Order of two Bloch levels at Γ in a simple cubic lattice with space group P4̄3n

A particle in the infinite continuum has H = −∇² + V, with

V = −2 C₁ − 0.5 C₂
C₁ = sin 2x sin y sin z + cyclic
C₂ = cos 3x cos 2y − cos 3x cos 2z + cyclic

Lengths are in units of a/2π and energies of (2πħ/a)²/2m, for a cube of side a. Reciprocal vectors G = (h, j, l) have integer entries, and |G|² = h² + j² + l².

At Bloch vector k = (0, 0, 0), sector A is even under (x, y, z) → (−y + π, −x + π, z + π), (z + π, y + π, x + π) and (y + π, x + π, z + π). Sector B is even under (z, x, y), and odd under (−y + π, −x + π, z + π). Bound their lowest levels, E_A and E_B, and Δ = E_B − E_A. “+ cyclic” adds the two images, under x → y → z → x, of all the terms before it in its sum.

Bounds are rounded outwards (lower ones down, upper ones up), and each term in a sum's upper bound is rounded up. Percentages, and bounds on Δ for this V, come from the printed numbers.

Term by term V ≥ −(2×3 + 0.5×6) = −9, and subdividing the cell proves V ≥ v = −3.9.

Sector A has symmetrized waves of kinetic energy 0, 2, 4, …, of which three are needed.

function | kinetic energy t | mean square
f₁ = 1 | 0 | 1
f₂ = sin 2x sin y sin z + cyclic | 6 | 3/8
f₃ = cos 3x cos 2y − cos 3x cos 2z + cyclic | 13 | 3/2

C₁f₁ = f₂
C₂f₁ = f₃
Vf₁ = −2 f₂ − 0.5 f₃

So f₁ has energy θ = 0, and squared couplings (after normalization) w₂ = 2²×(3/8) = 1.5 and w₃ = 0.5²×(3/2) = 0.375. W = V − v is nonnegative with mean 3.9 in f₁, so Cauchy–Schwarz gives W ≥ |Wf₁⟩⟨Wf₁|/⟨f₁, Wf₁⟩ (Aronszajn). This rank-one term lifts the lowest level of −∇² + v from −3.9 to at least E, for any E between that and the next level, −1.9, at which Σ w/(t + v − E) ≤ 3.9²/(E + 3.9) − 3.9. At E = −1.91 the left side is 1.5/4.01 + 0.375/11.01 ≤ 0.375 + 0.035 = 0.410 and the right is at least 3.743, so E_A ≥ −1.91. V averages 0 in f₂, so f₁ + u f₂ has energy (−1.5 u + 2.25 u²)/(1 + 0.375 u²), and u = 0.32 gives E_A ≤ −0.24.

Sector B starts at t = 1, 3, 3, …, of which seven are needed.

function | t | mean square
g₁ = cos x + cos y + cos z | 1 | 3/2
g₂ = sin x sin y sin z | 3 | 1/8
g₃ = sin 2x sin 2y sin z + cyclic | 9 | 3/8
g₄ = cos 3x cos y − cos 3x cos z + cyclic | 10 | 3/2
g₅ = sin 3x sin y sin z + cyclic | 11 | 3/8
g₆ = cos 3x cos 2y cos z − cos 3x cos y cos 2z + cyclic | 14 | 3/4
g₇ = cos 4x cos 2y − cos 4x cos 2z + cyclic | 20 | 3/2

C₁g₁ = (3/2) g₂ + g₃ + (1/2) g₅
C₂g₁ = (1/2) g₄ + g₆ + (1/2) g₇
Vg₁ = −3 g₂ − 2 g₃ − 0.25 g₄ − g₅ − 0.5 g₆ − 0.25 g₇

Here θ = 1, and w₂ = 3²/12 = 0.75, w₃ = 2²/4 = 1, w₄ = 0.25² = 0.0625, w₅ = 1²/4 = 0.25, w₆ = 0.5²/2 = 0.125 and w₇ = 0.25² = 0.0625. Now W has mean 3.9, and E = −1.08 lies between −2.9 and −0.9. The sum is 0.75/0.18 + 1/6.18 + 0.0625/7.18 + 0.25/8.18 + 0.125/11.18 + 0.0625/17.18 ≤ 4.167 + 0.162 + 0.009 + 0.031 + 0.012 + 0.004 = 4.385, against 3.9²/1.82 − 3.9 ≥ 4.457, so E_B ≥ −1.08. V averages 0 in g₂, so g₁ + u g₂ has energy (1 − 0.5 u + 0.25 u²)/(1 + (1/12) u²), and u = 1.3 gives E_B ≤ 0.68.

So far −0.84 ≤ Δ ≤ 2.59, which leaves the order open. Now let P project on a sector's n functions of least kinetic energy, listed above or not. Ritz's upper bound ignores the rest. Schur's lower bound keeps the couplings to them, but lowers V to −3.9 among them. Aronszajn's lowers W = V + 3.9 ≥ 0 to WP(PWP)⁻¹PW, and also bounds the second level, which Temple's inequality needs.

sector | n | Ritz (upper) | Schur | Aronszajn | Temple | (upper − best lower)/splitting | time
A | 1 | 0.00 | −1.91 | −1.91 | no bound | 251% | 5 ms
A | 3 | 0.00 | −0.68 | −0.54 | −1.77 | 71% | 4 ms
A | 7 | −0.261 | −0.311 | −0.309 | −0.494 | 6.3% | 5 ms
A | 18 | −0.2945 | −0.2971 | −0.2970 | −0.3162 | 0.33% | 6 ms
A | 40 | −0.296572 | −0.296603 | −0.296603 | −0.297091 | 0.0041% | 10 ms
A | 91 | −0.29659977 | −0.29659987 | −0.29659987 | −0.29660253 | 1.3×10⁻⁵% | 24 ms
B | 1 | 1.00 | −1.27 | −1.08 | no bound | 273% | 4 ms
B | 3 | 0.68 | 0.24 | 0.32 | −3.34 | 47% | 4 ms
B | 7 | 0.519 | 0.437 | 0.441 | 0.220 | 10% | 4 ms
B | 16 | 0.4709 | 0.4639 | 0.4641 | 0.4195 | 0.89% | 5 ms
B | 39 | 0.465169 | 0.465095 | 0.465096 | 0.464057 | 0.0096% | 8 ms
B | 87 | 0.46510203 | 0.46510179 | 0.46510179 | 0.46509577 | 3.2×10⁻⁵% | 29 ms

Hence 0.76170156 ≤ Δ ≤ 0.76170190, and A is lower. Among all the levels at this k (uncertified), E_A is band 1 and E_B is band 2.

First-order perturbation theory gives Δ = 1. Second order gives 0 − 1.5/6 − 0.375/13 ≈ −0.2788 for A, which is provably too high, by about 2.3% of |Δ|. For B it gives 1 − 0.75/2 − 1/8 − 0.0625/9 − 0.25/10 − 0.125/13 − 0.0625/19 ≈ 0.4552, which is provably too low, by about 1.3% of |Δ|.

By Hellmann–Feynman, ⟨C⟩ is a level's slope in that term's amplitude. Every term has mean 0 in f₁ and g₁. The means in the converged states are uncertified, and the last column is proved.

term | mean in state A | in state B | Δ without the term
C₁ | 0.29 | 0.50 | [1.00, 1.01]
C₂ | 0.11 | 0.08 | [0.754, 0.755]